Frustrating spins 1/2 on a 12-site fragment of the face-centred cubic lattice

All 12 sites have spin s = 1/2. H = Σ J Sᵢ·Sⱼ over 21 bonds:
J = 1 on 1–5, 1–8, 2–5, 2–8, 3–9, 4–7, 4–10, 5–7, 5–11, 5–12, 6–8, 6–9, 8–11, 8–12
J = x on 1–2, 1–6, 2–7, 5–8, 6–11, 7–12, 11–12
As x rises from 0, bound the first point x* at which the ground state's total spin changes.

Bounds are rounded outwards (lower ones down, upper ones up), and the intercepts and slopes of the states' lines are rounded up. Percentages come from the printed bounds.

Write H = A + xB. For x ≤ 0, Lieb–Mattis applies to the sublattices {1,2,3,6,7,10,11,12} and {4,5,8,9}, of spins 8×1/2 = 4 and 4×1/2 = 2, so S = 2. Let E be the lowest energy with S = 2, and F that of the other 6 sectors. Certified diagonalization (<0.1 s) gives, at x = 0:
S | multiplets | energy ≥ | slope ⟨B⟩ ≤
0 | 132 | −4.779 | 0.266
1 | 297 | −5.133 | 0.997
2 | 275 | −5.364 | 1.521
3 | 154 | −3.968 | 1.617
4 | 54 | −2.541 | 1.670
5 | 11 | 0.069 | 1.723
The one sector left out has energy ≥ 3.499.

Split B into solvable pieces, with S(…) summing spins:
  0.5 S₁·S(2,6) ≥ −0.5×(1/2)×(1 + 1) = −0.5; likewise S₂·S(1,7), S₁₁·S(6,12) and S₁₂·S(7,11)
  0.5 S₆·S(1,11) ≥ −0.5×(1/2)×(1 + 1) = −0.5; likewise S₇·S(2,12)
  S₅·S₈ ≥ −(1/2)×(1/2 + 1) = −0.75
Pairs in several pieces get their full J: 2×0.5 = 1 on 1–2, 1–6 (and pairs equivalent by symmetry). So B ≥ −4×0.5 − 2×0.5 − 0.75 = −3.75. By Weyl, F ≥ −5.133 − 3.75x while E's state at x = 0 gives E ≤ −5.363 + 1.521x, so x* ≥ 0.23/5.271 ≥ 0.0436.

E and F are concave, so they lie above their chords and below their states' lines ⟨A⟩ + x⟨B⟩. The spin holds while one of E's lines is under F's chords, and has changed once one of F's lines is under E's chords. A coarse scan first finds the spin changed at x = 0.5, so start there.
x = 0.5: E ≥ −4.668 with line −5.257 + 1.181x, and F ≥ −5.015 (S = 0) with line −4.437 − 1.155x.
  −5.363 + 1.521x minus F's chord is −0.23 at 0 and 0.4125 at 0.5, so x* ≥ 0.5×0.23/0.6425 ≥ 0.17.
  −4.437 − 1.155x minus E's chord is 0.927 at 0 and −0.3465 at 0.5, so x* ≤ 0.5×0.927/1.2735 ≤ 0.37.
x = 0.3: E ≥ −4.926 with line −5.338 + 1.377x, and F ≥ −4.907 (S = 1) with line −5.042 + 0.456x.
  [0, 0.3] is safe: at worst, at 0.3, −4.924 < −4.907.
  −5.338 + 1.377x minus F's chord is −0.0179 at 0.3 and 0.3655 at 0.5, so x* ≥ 0.3 + 0.2×0.0179/0.3834 ≥ 0.309.
  −5.042 + 0.456x minus E's chord is 0.0208 at 0.3 and −0.146 at 0.5, so x* ≤ 0.3 + 0.2×0.0208/0.1668 ≤ 0.325.
x = 0.33: E ≥ −4.8847 with line −5.3315 + 1.3544x, and F ≥ −4.8935 (S = 1) with line −5.0199 + 0.3834x.
  −5.3315 + 1.3544x minus F's chord is −0.01818 at 0.3 and 0.008952 at 0.33, so x* ≥ 0.3 + 0.03×0.01818/0.027132 ≥ 0.3201.
  −5.0199 + 0.3834x minus E's chord is 0.02112 at 0.3 and −0.008678 at 0.33, so x* ≤ 0.3 + 0.03×0.02112/0.029798 ≤ 0.3213.
x = 0.321: E ≥ −4.8969 with line −5.3338 + 1.3612x, and F ≥ −4.897 (S = 1) with line −5.027 + 0.4052x.
  −5.3338 + 1.3612x minus F's chord is −0.01844 at 0.3 and 0.0001452 at 0.321, so x* ≥ 0.3 + 0.021×0.01844/0.0185852 ≥ 0.3208.
  −5.027 + 0.4052x minus E's chord is 0.02056 at 0.3 and −0.0000308 at 0.321, so x* ≤ 0.3 + 0.021×0.02056/0.0205908 ≤ 0.3210.

So 0.3208 ≤ x* ≤ 0.3210. The width is 0.062% of the lower end, and Weyl's bound reached 14% of that end. To first order in x, S = 1 would cross at (−5.133 + 5.364)/(1.521 − 0.997) ≈ 0.441. Classical spins start to cant near 0.302. Further diagonalization finds a ground state with S = 1 at x = 0.322; S = 0 at x = 0.5, 1, 1.5, 2, 3, 5 and 10.